20 pairs in 30 evenly spaced levels, with repulsive pairing

A grain has 30 twofold levels at ε₁, …, ε₃₀ = 0, 1, …, 29. With b_i† creating a pair in level i and n_i = b_i†b_i = 0 or 1, H = Σ 2ε_i n_i − Σ G_ij b_i†b_j, where G_ij = −0.5 for all i and j. Bound the lowest energy E of 40 electrons that are all paired (3.0×10⁷ states).

After allowing for any numerical error, bounds are rounded outwards (lower ones down, upper ones up). Gaps come from the printed numbers.

The best single filling of 20 levels gives E ≤ 380 + 10 = 390. Second-order perturbation theory lowers that by 0.5²/2 + 0.5²/4 + 0.5²/4 + 0.5²/6 + … (200 terms) ≈ 2.326, to 387.674, which the bounds below show to be under E. ⟨H⟩ is linear in the positive matrix P_ij = ⟨b_i†b_j⟩ of trace 20, and a single pair's energies are ≥ 0.24, 2.27, 4.29, 6.30, 8.32, …, so E ≥ 20·0.24 = 4.80. Yang's cap of 20·11/30 = 22/3 on P's eigenvalues gives E ≥ (22/3)·0.24 + (22/3)·2.27 + (16/3)·4.29 ≥ 41.28.

Projected BCS gives E ≤ 388.678, a gain of 1.322 on the single filling, and gaps are shares of that. Minimizing ⟨H⟩ under more and more conditions that every state obeys (⪰ 0 marks a Gram matrix) gives lower bounds:
(1) P ⪰ 0, ⟨n_i⟩ ≤ 1 and Σ⟨n_i⟩ = 20 (465 moments, 0.3 s): E ≥ 379.999, gap 657%.
(2) Holes, ⟨b_i b_j†⟩ ⪰ 0 (465 moments, 0.3 s): E ≥ 388.613, gap 4.9%.
(3) Positive density matrices for all 435 sets of two levels (900 moments, 2 s): E ≥ 388.613, no gain to these digits.
(4) ⟨n_i n_j⟩ ⪰ 0 and Σ_j ⟨n_i n_j⟩ = 20⟨n_i⟩ (900 moments, 1 s): E ≥ 388.613, no gain to these digits. This optimum violates (5), with the eigenvalue −0.0049 at k = 20.
(5) The 60 matrices ⟨m b_i†b_j + (1 − m) b_j b_i†⟩ ⪰ 0, with m = n_k or 1 − n_k and i, j ≠ k (900 moments, 5 s): E ≥ 388.613, no gain to these digits.
At (5), dropping (2) gives 388.586, (3) gives 388.613 and (4) gives 388.613.

Some of the moments at some of these optima (uncertified), beside the trial states':
optimum | (1) | (2) | (4) | projected BCS
⟨n₁⟩ | 1.00 | 1.00 | 1.00 | 1.00
⟨n₁₇⟩ | 1.00 | 1.00 | 1.00 | 1.00
⟨n₁₈⟩ | 1.00 | 0.99 | 0.99 | 1.00
⟨n₁₉⟩ | 1.00 | 0.99 | 0.99 | 0.99
⟨n₂₀⟩ | 1.00 | 0.98 | 0.98 | 0.99
⟨n₂₁⟩ | 0.00 | 0.02 | 0.02 | 0.01
⟨n₂₂⟩ | 0.00 | 0.01 | 0.01 | 0.01
⟨n₂₃⟩ | 0.00 | 0.01 | 0.01 | 0.01
⟨n₂₄⟩ | 0.00 | 0.01 | 0.01 | 0.005
⟨n₃₀⟩ | 0.00 | 0.002 | 0.002 | 0.002
P(20,1) | −0.05 | 0.003 | 0.003 | 0.002
P(20,19) | −0.05 | 0.01 | 0.01 | 0.01
P(20,21) | 0.00 | −0.12 | −0.12 | −0.04
P(20,22) | 0.00 | −0.06 | −0.06 | −0.04
P(20,30) | 0.00 | −0.01 | −0.01 | −0.02
P's top eigenvalue | 1.07 | 1.10 | 1.10 | 1.08

In all, E is 388.613 to 388.678, with the lower bound from step (2), whose own certificate isn't printed. Other sectors are bounded by separate runs of step (5) and of the trial states. A single electron added to level 21 blocks it and brings ε = 20, for an energy of 408.803 to 408.841, while 20 pairs have 388.613 to 388.678 and 21 have 429.178 to 429.239. The first minus the mean of the other two, an odd–even difference, is −0.156 to −0.054, so this odd state lies below the paired states' mean.